A lower bound worked in full for formyl chloride (CHOCl), (4e, 4o)

The model geometry is planar Cs, with these bond lengths in Å: C–Cl 1.77; C–O 1.18; C–H 1.11. Angles: O–C–Cl 124°, H–C–Cl 110°. H is the Coulomb Hamiltonian of 4 electrons in the 4 natural orbitals of a ¹A′ CASSCF/cc-pVDZ solution, with 14 inner orbitals (12 a′, 2 a″) kept full.

Orbitals (Cs labels; main atomic weights):
1 (a′): σ(C–O); O 2p 63%, C 2p 23%
2 (a″): π(C–O); O 2p 64%, C 2p 34%
3 (a″): π*(C–O); C 2p 58%, O 2p 34%
4 (a′): σ*(C–O); C 2s 26%, C 2p 25%, O 2p 22%, non-valence 11%

With E_pq = Σ_σ a†_pσ a_qσ, and leaving out the constant energy of the nuclei and inner orbitals, H = Σ h_pq E_pq + ½ Σ (pq|rs)(E_pq E_rs − δ_qr E_ps). The integrals below, rounded to whole millihartrees (mEh), define this finite model, whose lower bounds say nothing about the continuum. Those not related to them by permutation symmetry are zero.
h₁₁ = −3012, h₂₂ = −2379, h₃₃ = −1909, h₄₄ = −1624, h₁₄ = −248, h₂₃ = 312
(11|11) = 833, (22|22) = 593, (33|33) = 618, (44|44) = 831, (11|22) = 629, (11|33) = 620, (11|44) = 803, (22|33) = 584, (22|44) = 632, (33|44) = 652
(12|12) = 50, (13|13) = 23, (14|14) = 198, (23|23) = 186, (24|24) = 36, (34|34) = 56
(11|14) = 91, (11|23) = −96, (12|13) = 2, (12|34) = −47, (13|24) = −26, (13|34) = −7, (14|22) = 78, (14|23) = −152, (14|33) = 51, (14|44) = 84, (22|23) = −110, (23|33) = −73, (23|44) = −83, (24|34) = 4

Enclose its lowest singlet energy E by a trial state and a certificate short enough to check.

Energy bounds are rounded outwards (lower ones down, upper ones up), and floors on eigenvalues and the certificate's constant are rounded down. Gaps come from the printed energies.

The determinant Φ with occupations |2200⟩ has E₀ = 2h₁₁ + 2h₂₂ + (11|11) + (22|22) + 4(11|22) − 2(12|12) = −6940. These orthogonal functions have its spin:
E₃₂E₄₁Φ, with squared norm 4 and coupling to Φ −2(13|24) + 4(14|23) = −556
E₃₂²Φ/2, with coupling to Φ (23|23) = 186, lies −2h₂₂ + 2h₃₃ − (22|22) + (33|33) − 4(11|22) + 4(11|33) + 2(12|12) − 2(13|13) = 983 above it
E₄₁²Φ/2, with coupling to Φ (14|14) = 198
E₃₁²E₄₂²Φ/4, with coupling to Φ 0
On Φ and these, H − E₀ has the lower triangle [0; −556, 8950; 186, −514, 983; 198, −514, 0, 2814; 0, −556, 198, 186, 3819]. The coefficients 1, 0.05, −0.16, −0.06, 0.02 give E ≤ −6940 − 71.1998/1.0396 ≤ −7008.48. Full CI, which is numerically exact, gives E ≤ −7011.372, so the correlation energy E₀ − E is 71.372 mEh.

On 4 electrons, H is a sum over pairs of K = (h + h′)/3 + v, where h and h′ act on the pair's two electrons and v is their repulsion. A singlet has on average 3 singlet and 3 triplet pairs. Each costs at least K's lowest eigenvalue for its spin (the D condition). The normalized pair 11 has 2×(−3012)/3 + 833 = −1175.0, and 12 has (−3012 − 2379)/3 + 629 ± 50. Here are K's blocks, as rounded lower triangles, each with a floor on its eigenvalues that was proved by exact elimination.
Singlet 11, 14, 22, 23, 33, 44: [−1175.0; 11.8, −544.3; 50.0, 0, −993.0; 2.8, −73.0, −8.5, −659.3; 23.0, −9.9, 186.0, 43.8, −654.7; 198.0, 1.9, 36.0, 5.7, 56.0, −251.7] ≥ −1224.7
Singlet 12, 13, 24, 34: [−1118.0; 10.0, −997.3; −4.7, −199.0, −666.3; −178.0, −38.7, 25.0, −469.7] ≥ −1163.7
Triplet 12, 13, 24, 34: [−1218.0; 6.0, −1043.3; 4.7, 105.0, −738.3; 126.0, 24.7, 17.0, −581.7] ≥ −1242.1
Triplet 14, 23: [−940.3; −21.0, −1031.3] ≥ −1036.0
So E ≥ −3×1224.7 − 3×1242.1 = −7400.4, a gap of 545% of the correlation energy.

Holes give the Q condition. The full shell has the Fock elements F₁₁ = −3012 + 833 + 2×629 − 50 + 2×620 − 23 + 2×803 − 198 = 1654, F₂₂ = −2379 + 593 + 2×629 − 50 + 2×584 − 186 + 2×632 − 36 = 1632, F₃₃ = −1909 + 618 + 2×620 − 23 + 2×584 − 186 + 2×652 − 56 = 2156, F₄₄ = −1624 + 831 + 2×803 − 198 + 2×632 − 36 + 2×652 − 56 = 3091, F₁₄ = 192 and F₂₃ = −235, and the energy tr(h + F) = −391. Its 4 holes have −F for h and the same repulsion, and form 3 singlet and 3 triplet pairs.
Singlet 11, 14, 22, 23, 33, 44: [−269.7; 38.2, −580.7; 50.0, 0, −495.0; 2.8, −73.0, −44.8, −492.7; 23.0, −9.9, 186.0, 7.5, −819.3; 198.0, 28.3, 36.0, 5.7, 56.0, −1229.7] ≥ −1275.4
Singlet 12, 13, 24, 34: [−416.3; −15.7, −627.0; 14.0, −199.0, −906.3; −178.0, −20.0, −0.7, −1041.0] ≥ −1089.9
Triplet 12, 13, 24, 34: [−516.3; −19.7, −673.0; −14.0, 105.0, −978.3; 126.0, 6.0, −8.7, −1153.0] ≥ −1177.6
Triplet 14, 23: [−976.7; −21.0, −864.7] ≥ −980.6
So E ≥ −391 − 3×1275.4 − 3×1177.6 = −7750.0, a gap of 1035%.

Subtracting squares first does better. Let γ_pq = ⟨E_pq⟩ and Γ_pq,rs = Σ_στ ⟨a†_pσ a†_qτ a_sτ a_rσ⟩ = Γ_qp,sr = Γ_rs,pq in a real state, so that ⟨H⟩ = Σ h_pq γ_pq + ½ Σ (pr|qs) Γ_pq,rs. ‖B‖² is ⟨B†B⟩ summed over any spin components, P†_pq = a†_p↑a†_q↓ + a†_q↑a†_p↓ (one term if p = q), and T†_pq creates a normalized triplet pair.
s₁ = ‖T†₁₄‖² = 3 − 1.5γ₁₁ − 1.5γ₄₄ + 0.5Γ₁₄,₁₄ − 0.5Γ₁₄,₄₁
s₂ = ‖E₁₄ − 0.47E₂₃ − 0.18E₃₂ + 0.12E₄₁‖² = 0.0144γ₁₁ + 0.0324γ₂₂ + 0.2209γ₃₃ + γ₄₄ + 1.0144Γ₁₄,₄₁ + 0.2533Γ₂₃,₃₂ + 0.24Γ₁₁,₄₄ − 0.4728Γ₁₂,₄₃ − 0.9832Γ₁₃,₄₂ + 0.1692Γ₂₂,₃₃
s₃ = ‖P†₂₂ + 0.37P†₁₁ + 0.18P†₃₃ − 0.1P†₂₃‖² = 1.1893 − 0.1369γ₁₁ − 1.01γ₂₂ − 0.0424γ₃₃ + 0.236γ₂₃ + 0.06845Γ₁₁,₁₁ + 0.5Γ₂₂,₂₂ + 0.01Γ₂₃,₂₃ + 0.01Γ₂₃,₃₂ + 0.0162Γ₃₃,₃₃ + 0.37Γ₁₁,₂₂ − 0.074Γ₁₁,₂₃ + 0.0666Γ₁₁,₃₃ − 0.2Γ₂₂,₂₃ + 0.18Γ₂₂,₃₃ − 0.036Γ₂₃,₃₃
s₄ = ‖E₁₂ − 0.47E₄₃‖² = γ₂₂ + 0.2209γ₃₃ + Γ₁₂,₂₁ + 0.2209Γ₃₄,₄₃ − 0.94Γ₁₃,₂₄
s₅ = ‖P†₁₁ + 0.08P†₄₄ + 0.05P†₁₄‖² = 1.0114 − 1.0025γ₁₁ − 0.0089γ₄₄ − 0.108γ₁₄ + 0.5Γ₁₁,₁₁ + 0.0025Γ₁₄,₁₄ + 0.0025Γ₁₄,₄₁ + 0.0032Γ₄₄,₄₄ + 0.1Γ₁₁,₁₄ + 0.08Γ₁₁,₄₄ + 0.008Γ₁₄,₄₄
s₆ = ‖E₁₃ − 0.42E₂₄ − 0.04E₄₂‖² = 0.0016γ₂₂ + γ₃₃ + 0.1764γ₄₄ + Γ₁₃,₃₁ + 0.178Γ₂₄,₄₂ − 0.08Γ₁₂,₃₄ − 0.84Γ₁₄,₃₂ + 0.0336Γ₂₂,₄₄
s₇ = ‖E₂₃ + 0.5E₁₄ + 0.12E₃₂ − 0.06E₄₁‖² = 0.0036γ₁₁ + 0.0144γ₂₂ + γ₃₃ + 0.25γ₄₄ + 0.2536Γ₁₄,₄₁ + 1.0144Γ₂₃,₃₂ − 0.06Γ₁₁,₄₄ + 0.9856Γ₁₃,₄₂ + 0.24Γ₂₂,₃₃
s₈ = ‖P†₂₃ + 0.96P†₁₁ − 0.27P†₂₂ + 0.09P†₃₃‖² = 3.0026 − 0.9216γ₁₁ − 1.0729γ₂₂ − 1.0081γ₃₃ + 0.36γ₂₃ + 0.4608Γ₁₁,₁₁ + 0.03645Γ₂₂,₂₂ + Γ₂₃,₂₃ + Γ₂₃,₃₂ + 0.00405Γ₃₃,₃₃ − 0.2592Γ₁₁,₂₂ + 1.92Γ₁₁,₂₃ + 0.0864Γ₁₁,₃₃ − 0.54Γ₂₂,₂₃ − 0.0243Γ₂₂,₃₃ + 0.18Γ₂₃,₃₃

In ⟨H⟩ − 113.4s₁ − 548s₂ − 128s₃ − 170.1s₄ − 254.7s₅ − 131.3s₆ − 142s₇ − 6s₈, these coefficients change:
constant: −3×113.4 − 1.1893×128 − 1.0114×254.7 − 3.0026×6 ≥ −768.05
γ₁₁: −3012 + 1.5×113.4 − 0.0144×548 + 0.1369×128 + 1.0025×254.7 − 0.0036×142 + 0.9216×6 ≈ −2571.91
γ₂₂: −2379 − 0.0324×548 + 1.01×128 − 170.1 − 0.0016×131.3 − 0.0144×142 + 1.0729×6 ≈ −2433.39
γ₃₃: −1909 − 0.2209×548 + 0.0424×128 − 0.2209×170.1 − 131.3 − 142 + 1.0081×6 ≈ −2329.45
γ₄₄: −1624 + 1.5×113.4 − 548 + 0.0089×254.7 − 0.1764×131.3 − 0.25×142 ≈ −2058.29
γ₁₄: −496 + 0.108×254.7 ≈ −468.49
γ₂₃: 624 − 0.236×128 − 0.36×6 ≈ 591.63
Γ₁₁,₁₁: 416.5 − 0.06845×128 − 0.5×254.7 − 0.4608×6 ≈ 277.62
Γ₁₂,₂₁: 50 − 170.1 = −120.1
Γ₁₃,₃₁: 23 − 131.3 = −108.3
Γ₁₄,₁₄: 803 − 0.5×113.4 − 0.0025×254.7 ≈ 745.66
Γ₁₄,₄₁: 198 + 0.5×113.4 − 1.0144×548 − 0.0025×254.7 − 0.2536×142 ≈ −337.84
Γ₂₂,₂₂: 296.5 − 0.5×128 − 0.03645×6 ≈ 232.28
Γ₂₃,₂₃: 584 − 0.01×128 − 6 = 576.72
Γ₂₃,₃₂: 186 − 0.2533×548 − 0.01×128 − 1.0144×142 − 6 ≈ −104.13
Γ₂₄,₄₂: 36 − 0.178×131.3 ≈ 12.63
Γ₃₃,₃₃: 309 − 0.0162×128 − 0.00405×6 ≈ 306.9
Γ₃₄,₄₃: 56 − 0.2209×170.1 ≈ 18.42
Γ₄₄,₄₄: 415.5 − 0.0032×254.7 ≈ 414.68
Γ₁₁,₁₄: 182 − 0.1×254.7 = 156.53
Γ₁₁,₂₂: 50 − 0.37×128 + 0.2592×6 ≈ 4.2
Γ₁₁,₂₃: 4 + 0.074×128 − 1.92×6 ≈ 1.95
Γ₁₁,₃₃: 23 − 0.0666×128 − 0.0864×6 ≈ 13.96
Γ₁₁,₄₄: 198 − 0.24×548 − 0.08×254.7 + 0.06×142 ≈ 54.62
Γ₁₂,₃₄: −52 + 0.08×131.3 ≈ −41.5
Γ₁₂,₄₃: −304 + 0.4728×548 ≈ −44.91
Γ₁₃,₂₄: −94 + 0.94×170.1 ≈ 65.89
Γ₁₃,₄₂: −304 + 0.9832×548 − 0.9856×142 ≈ 94.84
Γ₁₄,₃₂: −52 + 0.84×131.3 ≈ 58.29
Γ₁₄,₄₄: 168 − 0.008×254.7 ≈ 165.96
Γ₂₂,₂₃: −220 + 0.2×128 + 0.54×6 = −191.16
Γ₂₂,₃₃: 186 − 0.1692×548 − 0.18×128 − 0.24×142 + 0.0243×6 ≈ 36.3
Γ₂₂,₄₄: 36 − 0.0336×131.3 ≈ 31.59
Γ₂₃,₃₃: −146 + 0.036×128 − 0.18×6 ≈ −142.47
Sharing each, unrounded, among its equal moments gives new integrals, and a new K.
Singlet 11, 14, 22, 23, 33, 44: [−1159.36; 0.26, −1135.58; 4.20, 0, −1157.70; 1.38, −17.85, 4.28, −1115.03; 13.96, −9.90, 36.30, 38.71, −939.16; 54.62, 6.93, 31.59, 5.66, 56.00, −542.83] ≥ −1164.56
Singlet 12, 13, 24, 34: [−1159.54; 4.61, −1122.09; −0.08, 80.37, −852.60; −43.20, −34.08, 19.61, −792.16] ≥ −1164.57
Triplet 12, 13, 24, 34: [−919.34; 0.61, −905.49; 0.08, −14.47, −877.86; 1.70, 20.08, 11.61, −829.01] ≥ −919.39
Triplet 14, 23: [−459.90; −76.15, −906.76] ≥ −919.39
So E ≥ −768.05 − 3×1164.57 − 3×919.39 = −7019.93, a gap of 12%, and with the short trial state −7019.93 ≤ E ≤ −7008.48.

What each square buys, with the weights optimized afresh each time:
square | E ≥ with those up to it | E ≥ with all but it
s₁ | −7269 | −7088.1
s₂ | −7151.8 | −7171.1
s₃ | −7083.7 | −7117.2
s₄ | −7040.2 | −7083.7
s₅ | −7031.2 | −7034.2
s₆ | −7026.4 | −7029.0
s₇ | −7021.4 | −7025.3
s₈ | −7019.7 | −7021.4

A semidefinite program over all squares of aa, a†a† and a†a (DQG) certifies −7012.811 (a gap of 2.0%, in 0.04 s). Adding T1 and T2′, the sums of two squares of cubic operators whose three-electron terms cancel, gives −7011.399 (a gap of 0.038%, in 0.1 s).